Effective mass along ∇x from the ground state's density, in a square lattice with plane group p4

In the infinite continuum, H = −∇² + (∇²√ρ)/√ρ has ground state √ρ, where

ρ = 1 + 0.3 C₁ + 0.3 C₂
C₁ = cos(2x + y) + cos(x − 2y)
C₂ = cos 2x cos 2y

For small k along ∇x the lowest band is φ|k|². Bound φ = m/m*, which is also a mean-field condensate's superfluid fraction at this density.

Bounds are rounded outwards (lower ones down, upper ones up). Percentages come from the printed numbers.

For periodic u, the state √ρ exp(iκ(x + u)) has energy κ²J, where J = ⟨ρ|∇(x + u)|²⟩ is a mean over the cell. The best u is exact to order κ², so φ = min J. Subdivision and a term-by-term estimate prove 0.25 ≤ ρ ≤ 1.9, so φ ≥ 0.25. By Cauchy–Schwarz, any conserved current also gives a lower bound. A uniform one gives φ ≥ 1/⟨1/ρ⟩ ≥ 0.85, and straight streamlines (Leggett) the mean of each line's harmonic mean, φ ≥ 0.86. At fixed x, ρ averages to 1, so no u(x) improves on φ ≤ 1.

Any u has a residual r = ∇·ρ∇(x + u), and correcting it would lower J by exactly ⟨r (−∇·ρ∇)⁻¹ r⟩. Replacing ρ there by its extremes puts the minimum between J − R/0.25 and J − R/1.9, where R = ⟨r (−∇²)⁻¹ r⟩. These 20 waves are needed, with −∇²f = tf:

wave | t | mean square
f₁ = sin(2x + y) | 5 | 1/2
f₂ = sin(x − 2y) | 5 | 1/2
f₃ = sin(2x + 2y) | 8 | 1/2
f₄ = sin(2x − 2y) | 8 | 1/2
f₅ = sin x | 1 | 1/2
f₆ = sin y | 1 | 1/2
f₇ = sin 3x | 9 | 1/2
f₈ = sin 3y | 9 | 1/2
f₉ = sin(3x − y) | 10 | 1/2
f₁₀ = sin(x + 3y) | 10 | 1/2
f₁₁ = sin 4x | 16 | 1/2
f₁₂ = sin 4y | 16 | 1/2
f₁₃ = sin(4x − y) | 17 | 1/2
f₁₄ = sin(x + 4y) | 17 | 1/2
f₁₅ = sin(4x + 2y) | 20 | 1/2
f₁₆ = sin(2x − 4y) | 20 | 1/2
f₁₇ = sin(4x + 3y) | 25 | 1/2
f₁₈ = sin(3x − 4y) | 25 | 1/2
f₁₉ = sin(4x + 4y) | 32 | 1/2
f₂₀ = sin(4x − 4y) | 32 | 1/2

∇x·∇C₁ = −2 f₁ − f₂ and ∇x·∇C₂ = −f₃ − f₄. So u = 0 has r = −0.6 f₁ − 0.3 f₂ − 0.3 f₃ − 0.3 f₄ and R = 0.6²×(1/2)/5 + 0.3²×(1/2)/5 + 0.3²×(1/2)/8 + 0.3²×(1/2)/8 ≈ 0.05625, giving 0.775 ≤ φ ≤ 0.971, which gains nothing from below. Next vary u in f₁, f₂, f₃ and f₄.

−∇·(C₁∇f₁) = (5/2) f₉ + (5/2) f₁₀ + 5 f₁₅
−∇·(C₂∇f₁) = (1/4) f₆ + (3/4) f₈ + (7/4) f₁₃ + (11/4) f₁₇
−∇·(C₁∇f₂) = (5/2) f₉ − (5/2) f₁₀ + 5 f₁₆
−∇·(C₂∇f₂) = (1/4) f₅ + (3/4) f₇ − (7/4) f₁₄ + (11/4) f₁₈
−∇·(C₁∇f₃) = f₆ + 3 f₇ + 5 f₁₄ + 7 f₁₇
−∇·(C₂∇f₃) = 2 f₁₁ + 2 f₁₂ + 4 f₁₉
−∇·(C₁∇f₄) = f₅ − 3 f₈ + 5 f₁₃ + 7 f₁₈
−∇·(C₂∇f₄) = 2 f₁₁ − 2 f₁₂ + 4 f₂₀

With coefficients c₁, c₂, c₃ and c₄, J = 1 + 0.6 c₁ + 0.3 c₂ + 0.3 c₃ + 0.3 c₄ + 2.5 c₁² + 2.5 c₂² + 4 c₃² + 4 c₄². Near its minimum, u = −0.12 f₁ − 0.06 f₂ − 0.04 f₃ − 0.04 f₄ has J ≈ 0.9438 and
r = 0.02 f₃ + 0.02 f₄ + 0.0165 f₅ + 0.021 f₆ + 0.0495 f₇ − 0.009 f₈ + 0.135 f₉ + 0.045 f₁₀ + 0.048 f₁₁ + 0.123 f₁₃ + 0.0285 f₁₄ + 0.18 f₁₅ + 0.09 f₁₆ + 0.183 f₁₇ + 0.1335 f₁₈ + 0.048 f₁₉ + 0.048 f₂₀.
Then R ≈ 0.00421 (its largest parts being 22% from f₉, 19% from f₁₅ and 16% from f₁₇), so 0.926 ≤ φ ≤ 0.942. The best u has the symmetry of ∇x·∇ρ, and all such waves up to a cutoff give:

symmetrized waves in u | J ≤ | φ ≥ | φ ≤ | width/(1 − φ) | time
12 with t ≤ 8 | 0.944 | 0.928 | 0.942 | 23% | 0.8 ms
28 with t ≤ 17 | 0.9417 | 0.9324 | 0.9405 | 13% | 0.7 ms
64 with t ≤ 40 | 0.93894 | 0.93827 | 0.93885 | 0.95% | 1 ms
142 with t ≤ 89 | 0.938707 | 0.938672 | 0.938703 | 0.051% | 6 ms
316 with t ≤ 200 | 0.93869377 | 0.93869325 | 0.93869370 | 0.00073% | 13 ms

So 1.06531022 ≤ m*/m ≤ 1.06531074. Second order in ρ − 1 gives 1 − 0.05625, which is provably too high, by about 8.2% of 1 − φ.

Changing the modulation gives:

ρ | second order | certified φ
1 + 0.15 C₁ + 0.15 C₂ | 0.9859 | [0.9856, 0.9857]
1 + 0.3 C₂ | 0.9888 | [0.9886, 0.9887]
1 + 0.3 C₁ | 0.9550 | [0.9526, 0.9527]